Delsarte–Yudin bounds for 200 particles on the sphere S¹³ with the softened repulsion 1/(r² + 1.5)²

N = 200 classical particles lie on the unit sphere in ℝ¹⁴, and r is the chord between two. The energy E sums 1/(r² + 1.5)² over all 19900 pairs, and E₀ is its minimum.

Bounds are rounded outwards (lower ones down, upper ones up). Gaps come from the printed bounds.

With t = x·y = 1 − r²/2, a pair has f(t) = 1/(3.5 − 2t)². The zonal polynomials of S¹³ are P₁ = t, P₂ = (14t² − 1)/13, P₃ = (16t³ − 3t)/13, P₄ = (96t⁴ − 32t² + 1)/65, P₅ = (24t⁵ − 12t³ + t)/13, … By the addition theorem, each structure factor S_k = 1 + (1/100) Σ_pairs P_k(t) is a sum of squares. For h = Σ c_k P_k,
E = 20000 c₀ − 100 h(1) + Σ_pairs (f − h) + 100 Σ_(k≥1) c_k S_k,
so E₀ ≥ 20000 c₀ − 100 h(1) if h ≤ f and c₁, c₂, … ≥ 0.

Where should h touch f? The uniform moments are ⟨t^j⟩ = 0, 1/14, 0, 3/224, 0, … If S₁ to S_m vanished, a particle's 199 partners would have Σ t^j = 200⟨t^j⟩ − 1 = −1, 93/7, −1, 47/28, −1, … up to j = m. Rule m, the Gauss or Radau quadrature for these sums, puts w partners at each root t of a polynomial. As f's derivatives are nonnegative, its Hermite interpolant there is an h ≤ f. Each has c_k ≥ 0, and proves E₀ ≥ 100 Σ w f. The last column is the rule's own 1 + Σ w P_(m+1)(t), which no real configuration can make negative. All entries are calculated from the unrounded t and w.
m | polynomial | t (w) | f(t) | lower bound | S_(m+1)
1 | 199t + 1 | −0.005 (199) | 0.08117 | 1615 | −14
2 | (t + 1)(693t − 43) | −1 (12.57), 0.062 (186.43) | 0.03306, 0.08774 | 1677.3 | −14
3 | 1295t² + 91t − 86 | −0.295 (87.98), 0.225 (111.02) | 0.05977, 0.1075 | 1719.18 | −1.1
4 | (t + 1)(688t² + 5t − 43) | −1 (0.9), −0.254 (97.8), 0.246 (100.3) | 0.03306, 0.06227, 0.1106 | 1721.06 | 0.16
At m = 5, 1296t³ + 1456t² − 61t − 91 has a root outside (−1, 1). Rule 4 has S₆ = 2.9, S₇ = 0.067, S₈ = 1.5, S₉ = 0.11, S₁₀ = 2.0, and nothing negative up to k = 18, so by duality those degrees add nothing.

For an explicit h of degree 4, round the nodes to −1, −0.25, −0.25, 0.25, 0.25 (doubled where h is tangent). Calculated unrounded and shown to 6 decimals, f's divided differences are
order 0: 0.033058, 0.0625, 0.0625, 0.111111, 0.111111
order 1: 0.039256, 0.0625, 0.097222, 0.148148
order 2: 0.030992, 0.069444, 0.101852
order 3: 0.030762, 0.064815
order 4: 0.027242
h = 0.033058 + 0.039256(t + 1) + 0.030992(t + 1)(t + 0.25) + 0.030762(t + 1)(t + 0.25)² + 0.027242(t + 1)(t + 0.25)²(t − 0.25)
= 0.081559 + 0.093171t + 0.082243t² + 0.064815t³ + 0.027242t⁴
= 0.087798 + 0.105324 P₁ + 0.0848 P₂ + 0.052662 P₃ + 0.018445 P₄.
Here f − h = (t + 1)(t + 0.25)²(t − 0.25)² f⁽⁵⁾(ξ)/120 ≥ 0, h(1) = 0.34903 and E₀ ≥ 1721.0.

The best of 36 numerical descents has, numerically, 200 inequivalent sites, with t from −0.993 to 0.443. Its verified energy gives 1721.06 ≤ E₀ ≤ 1722.09. Random positions average 1751.49, so the correlation energy (the amount that the upper bound saves) is 29.40. Relative to the correlation energy, the gap is 364% at degree 1, 152% at 2, 9.9% at 3 and 3.5% at 4.

Of the remaining gap of 1.03, Σ (f − h) supplies 86.3% (all shares are uncertified, and from unrounded values). Here the trial's pairs are assigned to the relaxed optimum's nearest shell in t:
r | partners, relaxed | partners, trial | share of gap
1.228 | 100 | 101.65 | 46.8%
1.583 | 97.8 | 96.63 | 35.7%
2.000 | 0.90 | 0.72 | 3.8%
The S_k supply 13.7%. Forbidding P_k at degree 4 adds the last column to the relative gap. A 0 means zero within the solvers' tolerance.
k | c_k | relaxed S_k | trial S_k | share of gap | loss
1 | 0.105 | 0 | 3.4×10⁻⁹ | under 0.1% | 2200%
2 | 0.0847 | 0 | 0.00014 | 0.1% | 360%
3 | 0.0524 | 0 | 0.0011 | 0.6% | 149%
4 | 0.0183 | 0 | 0.072 | 13.0% | 6.4%

No slack term can exceed the gap, so a ground state has S₁ ≤ 1.03/(100c₁) ≤ 0.099, or |Σx| ≤ 4.5.